Vibrational levels v = 0 to 4 of ⁶⁵Cu¹²⁷I

The ¹Σ⁺ state of ⁶⁵Cu¹²⁷I, not rotating, is modelled in cm⁻¹ on the whole line by

H = −0.6633 d²/dx² + V, V = 22720y² − 700y³ + 2000y⁴ + 800y⁵ + 700y⁶, y = 1 − e⁻ˣ < 1.

Here x = 1.3(r − 2.396) for a bond length r in Å, and the reduced mass 42.952 u gives the kinetic coefficient K = 0.6633. V was fitted to CCSD(T)/def2-TZVPP energies from 2.19 to 2.69 Å (rms error 0.1 cm⁻¹ about its unrounded minimum) and made to keep a single well outside that range; the rounded numbers define H.

Enclose the eigenvalues E₀ < … < E₄. Could a single Morse curve have these 5 levels? All claims are about this model, not about experiment.

Bounds, including derived ones and any figure marked "at least", are rounded outwards (lower ones down, upper ones up). Unless stated otherwise, widths and differences come from the printed numbers.

A lower bound on E₄ from a trial function needs one on E₅ first. The Morse curve M = 22800(y − 0.0005)² − 3 lies under V, since V − M ≈ 2.994 + 22.8y − 80y² − 700y³ + 2000y⁴ + 800y⁵ + 700y⁶ is never negative for y ≤ 1 (Sturm's theorem). Its levels, 245.8302(v + ½) − 0.6633(v + ½)² − 3, are lower bounds by the min–max principle: E₀ ≥ 119.7, E₁ ≥ 364.2, E₂ ≥ 607.4, E₃ ≥ 849.2, E₄ ≥ 1089.8 and E₅ ≥ 1329.0.

As trial functions take φ_v = exp(−(184.82 − v)x − 185.4e⁻ˣ) L_v^(369.64 − 2v)(370.8e⁻ˣ), with L a Laguerre polynomial. They are the eigenfunctions of a Morse curve close to 22800(y − 0.000431)², and their mean energies ε and variances σ² are rational. Kato's inequalities, ε − σ²/(β − ε) ≤ E_v ≤ ε + σ²/(ε − α) for E_(v−1) ≤ α < ε < β ≤ E_(v+1), pass each level's best bound so far to its neighbour. Going down, the first step is 1092.61680 − 3.1679/(1329.0 − 1092.61680) for E₄. Going up from E₀ ≤ 122.6354, the first step is 366.94067 + 1.154/244.30527 for E₁.

v | ε | σ² | lower | upper
0 | 122.63533 | 0.6147 | 122.6328 | 122.6354
1 | 366.94067 | 1.154 | 366.9359 | 366.9454
2 | 610.03750 | 1.111 | 610.0329 | 610.0421
3 | 851.92863 | 1.471 | 851.9225 | 851.9348
4 | 1092.61680 | 3.1679 | 1092.6033 | 1092.6300

Lehmann's method uses all functions at once: if (H − λ)(H − 1329.0) is negative on a j-dimensional space, at least j levels lie between λ and 1329.0, and as at most 5 lie below that, E_(5−j) > λ. Take exp(−(180.82 + k)x − 185.4e⁻ˣ) for k = 0, …, N − 1, which span φ₀ to φ₄ at N = 5. With Ritz values from above, the widths, in parts per million of the fundamental (244.3 cm⁻¹), are as follows. The first row is the table above, and the others are taken before rounding. Only the first row's time includes optimizing the exponents.

functions | E₀ | E₁ | E₂ | E₃ | E₄ | time
one each | 11 | 39 | 38 | 50 | 110 | 600 ms
N = 5 | 0.0072 | 0.40 | 3.3 | 11 | 51 | 7 ms
N = 9 | <0.001 | <0.001 | <0.001 | <0.001 | 0.20 | 8 ms
N = 13 | <0.001 | <0.001 | <0.001 | <0.001 | <0.001 | 10 ms

Combining the same 5 functions divides the width by 1500 for E₀, and by 2.2 for E₄. For v = 1 and 2, ε is provably below E_v (by up to 0.00049), so the mean alone would have been a false upper bound. The best of these enclosures for ⁶⁵Cu¹²⁷I, rounded outwards, are:

v | E_v | E_v − 2E_(v−1) + E_(v−2)
0 | [122.63308, 122.63309] | –
1 | [366.94083, 366.94084] | –
2 | [610.03799, 610.03800] | [−1.21061, −1.21057]
3 | [851.92748, 851.92749] | [−1.20769, −1.20765]
4 | [1092.61210, 1092.61211] | [−1.20489, −1.20485]

A Morse spectrum has equal second differences, so these levels are not one. Extrapolating it from the lowest three gives 6E₂ − 8E₁ + 3E₀ for v = 4. That lies in [1092.60046, 1092.60063], and is too low by at least 0.011 cm⁻¹.

Gaps and ratios use the printed bounds unless stated. Intermediate decimals and uncertified values are each rounded from full precision.